Weighted Anderson clusters for the spin-3/2 Heisenberg chain

Each site n ∈ ℤ has a spin Sₙ of length 3/2 (ħ = 1), and

H = Σₙ Sₙ·Sₙ₊₁.

Bound the ground-state energy per site, e, by sharing each coupling among its copies in a finite cluster, equally and then optimally.

Gaps and percentage ranges come from the printed, rounded bounds, and the ranges are rounded outwards (lower ends down, upper ends up).

If the translates of K add up to H, then e is at least K's lowest level. All bounds are verified and rounded outwards. On S₁S₂, equal shares give

K = S₁·S₂.

The sectors of K begin at −3.75 for total spin 0 (1 multiplet), −2.75 for 1 (1), −0.75 for 2 (1) and 2.25 for 3 (1). So e ≥ −3.75.

On S₁…S₅, equal shares give

K = (1/4) (S₁·S₂ + S₂·S₃ + S₃·S₄ + S₄·S₅).

The lowest sectors of K begin at −2.713 for total spin ½ (20 multiplets), −2.930 for 3/2 (34), −2.501 for 5/2 (36) and −1.916 for 7/2 (30). So e ≥ −2.930.

The lowest multiplet has ⟨S₁·S₂⟩ = −3.12, ⟨S₂·S₃⟩ = −2.74, ⟨S₃·S₄⟩ = −2.74 and ⟨S₄·S₅⟩ = −3.12. To first order, moving part of a positive coupling to a copy with a higher mean raises the level. Optimizing and rounding gives

K = (1/6) S₁·S₂ + (1/3) S₂·S₃ + (1/3) S₃·S₄ + (1/6) S₄·S₅.

The lowest sectors of K begin at −2.741 for total spin ½, −2.899 for 3/2, −2.582 for 5/2 and −2.137 for 7/2. So e ≥ −2.899.

Matrix-product states of bond dimension χ give e ≤ −2.718 (χ = 2), −2.798 (χ = 4), −2.822 (χ = 8), −2.827 (χ = 16) and −2.828 (χ = 32 to 48). The table has each cluster's lower bound with equal shares, that level's total spin, and the bound with optimized shares. A gap is the distance to −2.828 as a fraction of |e| ≈ 2.828.

cluster | states | equal shares | total spin | gap | optimized | gap | time
S₁S₂ | 16 | −3.75 | 0 | 33% | −3.75 | 33% | 0.01 s
S₁S₂S₃ | 64 | −3 | 3/2 | 6.1% | −3 | 6.1% | 0.01 s
S₁…S₄ | 256 | −3.061 | 0 | 8.2% | −3 | 6.1% | 0.04 s
S₁…S₅ | 1024 | −2.930 | 3/2 | 3.6% | −2.899 | 2.5% | 0.04 s
S₁…S₆ | 4096 | −2.952 | 0 | 4.4% | −2.899 | 2.5% | 0.3 s
S₁…S₇ | 16384 | −2.900 | 3/2 | 2.5% | −2.867 | 1.4% | 0.4 s

So −2.867 ≤ e ≤ −2.828. The lower bound comes from the row S₁…S₇, whose shares are listed below. Optimized, S₁…S₅ already beats the −2.900 of seven spins with equal shares.

On S₁…S₇, the rounded shares below, listed from left to right, prove e ≥ −2.867. At the optimum, some state of the lowest level gives all copies of a term one mean. The means are uncertified.

term | copies' means at equal shares | new shares | common mean at the optimum | trial state
Sₙ·Sₙ₊₁ | −3.15, −2.71, −2.84, −2.84, −2.71, −3.15 | 0.07, 0.18, 0.25, 0.25, 0.18, 0.07 | −2.866 | −2.828

The classical energy is −2.25, so fluctuations deepen it by 25.6 to 27.5%. Linear spin-wave theory gives −2.7951, above [−2.867, −2.828].